Ground state of 14 particles with the Coulomb repulsion 1/r on an oblate spheroid

14 identical classical particles lie on the spheroid ρ² + (z/0.25)² = 1 (ρ is the distance from the z axis). Each of the 91 pairs adds v = 1/r, with r the straight-line distance. Enclose the lowest energy E₀ over all configurations.

Bounds, including the cost of any other n, are rounded outwards (lower ones down, upper ones up). Gaps come from the printed bounds.

The tangent in r² at r = 1.47 gives v ≥ 1.0204 − 0.15741r² (rounded outwards). All points lie in a ball of squared radius 1, so Σ_pairs r² ≤ 196, and E₀ ≥ 62.0. A regular 14-gon at ρ = 1 has the distances 0.445, 0.868, 1.247, 1.564, 1.802, 1.95, 2. Unrounded, they give v = 2.2470, 1.1524, 0.80194, 0.63952, 0.55496, 0.51286, 0.50000, so E₀ ≤ 86.23.

The best of 600 numerical descents (point group C2h), with its particles grouped by place on the meridian, and with distances and energies from the unrounded positions:
particles | ρ | z | azimuths φ (°) | nearest r | Σv within
1 | 0.256 | 0.242 | 195 | 0.704 | 0
12 | 1 | −0.003 to 0.003 | 0 30 61 90 120 150 180 210 241 270 300 330 | 0.51 to 0.52 | 59.8140
1 | 0.256 | −0.242 | 15 | 0.704 | 0
Pairs between rows add 11.8106 (1 with 2), 1.4206 (1 with 3), 11.8106 (2 with 3). The total, verified and rounded up, gives E₀ ≤ 84.8558.

Let K(x, x′) = Σ_m K_m(s, s′) cos m(φ − φ′), s being the place on the meridian. If each K_m is a positive semidefinite form in a few functions of s, then Σ_ij K, with i = j included, is a sum of squares. Subtracting it and sharing the one-body terms among the pairs gives E₀ ≥ 91 min [v − 2K(x, x′) + W(x) + W(x′)] with W = −K(x, x)/13. With functions adapted to the trial configuration above, a semidefinite program picks K at sampled positions, and the minimum is then bounded rigorously on small cells that cover all positions. Its dual, the relaxed optimum, is a pair distribution that no configuration need have. The table gives its (uncertified) particle count and mean z in zones cut midway between the rows above. Gaps are relative to 14a|v′(a)| = 27.2, with a = 0.514 the median nearest distance.
functions for m = 0, 1, … | relaxed optimum | lower bound | gap | seconds
3 1 1 1 | 0.01 at 0.23, 13.98 at ≈0, 0.01 at −0.23 | 76.08 | 32% | 5.2
4 3 1 1 1 1 | 0.36 at 0.25, 13.44 at ≈0, 0.2 at −0.24 | 81.98 | 11% | 5.8
6 5 3 3 1 1 1 1 | 0.44 at 0.25, 12.96 at ≈0, 0.6 at −0.25 | 84.029 | 3.0% | 6.3
8 7 5 5 3 3 3 2 1 1 1 | 0.77 at 0.25, 12.46 at ≈0, 0.77 at −0.25 | 84.8084 | 0.17% | 13
12 9 9 7 7 5 5 4 3 3 2 2 1 1 1 | 0.83 at 0.25, 12.34 at ≈0, 0.83 at −0.25 | 84.8217 | 0.13% | 16

A harmonic costs nothing on a thin ring where its own sum vanishes. On the trial's largest row, the unrounded angles give Σ_ij cos m(φ − φ′) = 0, 0.01, 0, 6×10⁻⁵, 0, 5×10⁻⁶, 0, 0.0006, 0, 0.22, 0, 143.37, 0, 0.43 for m = 1 to 14. Of the best kernel's gap of 0.0341 (with shares from unrounded values), 22% is the trial's Σ_ij K, led by m = 0 (18%). Passing from sampled positions to whole cells loses 29%, and the rest is pairs above the minimum.

The number n of particles with |z| < 0.25 cos(7π/32) ≈ 0.193 is 12 in the trial and 12.34 in the best kernel's relaxed optimum. Once n is fixed, pairs with two, one or no particles there can have separate minima. For n = 12 a new kernel gives 66 × 0.9258702 + 24 × 0.9525761 + 1 × 0.8769722 ≥ 84.8462. One more kernel is made for n = 0 to 11 together and one for n = 13 to 14 together (51 s in all), and each n takes the best bound from any kernel, the earlier ones included:
n | E, at least
0 to 9 | 87.4181
10 | 86.4761
11 | 85.5583
12 | 84.8462
13 | 84.9408
14 | 85.5237
Every ground state thus has n = 12, and any other n costs at least 0.085 more. In all, 84.8462 ≤ E₀ ≤ 84.8558, a gap of 0.035% against the tangent's 84%.